Stability against breakup of charges (+3, +3, −4, −2) of masses (3, 3, 1.5, 1) in a plane

Four point charges move in a continuous plane, with H = Σ pᵢ²/2mᵢ + Σᵢ<ⱼ qᵢqⱼ/rᵢⱼ and ħ = 1. Particles 1 to 4 have charges +3, +3, −4, −2 and masses 3, 3, 1.5, 1. E is the bottom of the spectrum, at zero total momentum, with identical particles symmetric in space. Labels such as 13 name groups of particles. Is there a bound state, and by how much?

All bounds are rounded outwards (lower ones down, upper ones up). Percentages come from the printed numbers and, except the first trial function's, are rounded down.

By the HVZ theorem the continuum starts at the lowest breakup into two fragments. A trial energy proves binding only against lower bounds on those. A fragment with no attraction counts as 0, and a pair with attraction −g/r and ν = 1/mᵢ + 1/mⱼ has −2g²/ν. Triples are bounded below by a verified local energy (Barta) or by their pairs. Upper bounds come from Gaussians or from their own breakups. Rounded outwards:
13, 23: g = 12, ν = 1, energy −288
14, 24: g = 6, ν = 4/3, energy −54
123: [−381.82, −379.20], at least 31% below its pair 13
124: [−54.10, −54.00], not shown to be below its pair 14
134, 234: [−288.46, −288.00], not shown to be below its pair 13

The breakups, up to symmetry, are:
fragments | their charges | energy
123 + 4 | +2, −2 | [−381.82, −379.20]
13 + 24 | −1, +1 | −342
134 + 2 | −3, +3 | [−288.46, −288.00]
124 + 3 | +4, −4 | [−54.10, −54.00]
12 + 34 | +6, −6 | 0
The lowest is 123 + 4. If the lowest breakup has oppositely charged fragments, their 1/r tail binds them. Here every breakup is of that type. So the system is bound whatever a trial function gives.

A first trial function is exp(−Σ aᵢⱼrᵢⱼ²), with a₁₃ = a₂₃ = 120, a₁₄ = a₂₄ = 9.6 and the rest zero. Its kinetic energy is Σaν ≈ (2 × 120 × 1 + 2 × 9.6 × 4/3) ≈ 266. Each ⟨1/r⟩ is √(2π/Ω), where Ω is the pair's resistance in a network of conductances aᵢⱼ: Ω₁₂ = 0.01543, Ω₁₃ = Ω₂₃ = 0.008025, Ω₁₄ = Ω₂₄ = 0.05594, Ω₃₄ = 0.05625. The potential energy is 9 × 20.18 − 24 × 27.98 − 12 × 10.60 + 8 × 10.57 ≈ −533. The total, about −267, is 30% short of −381.82.

Sums of such Gaussians, symmetrized and with every aᵢⱼ locally optimized as a random search adds terms, under a growing cap on their widths, give in ball arithmetic the upper bounds U. Margins are relative, and rounded down.
Gaussians | U | margin below −381.82 | below −379.20 (no proof) | seconds
1 | −322 | −15.7% | −15.1% | 0.02
3 | −385 | 0.832% | 1.52% | 0.07
8 | −405 | 6.07% | 6.80% | 0.2
20 | −411.60 | 7.79% | 8.54% | 1.1
60 | −412.88 | 8.13% | 8.88% | 2.8
200 | −412.97 | 8.15% | 8.90% | 12

U first passes −381.82 with three Gaussians. The system is bound, by at least 31.1. A separate splitting of H into triples gives E ≥ −445.1, so the binding energy is at most 65.9.

In the last trial state (⟨1/r⟩ is rounded so as to raise the energy, and ⟨r⟩ is uncertified):
pairs | qᵢqⱼ | ⟨1/r⟩ | ⟨r⟩ | ⟨r⟩ of the pair alone
12 | +9 | 19.523 | 0.0773 | –
13, 23 | −12 | 38.560 | 0.0554 | 0.0417
14, 24 | −6 | 14.104 | 0.136 | 0.111
34 | +8 | 11.634 | 0.143 | –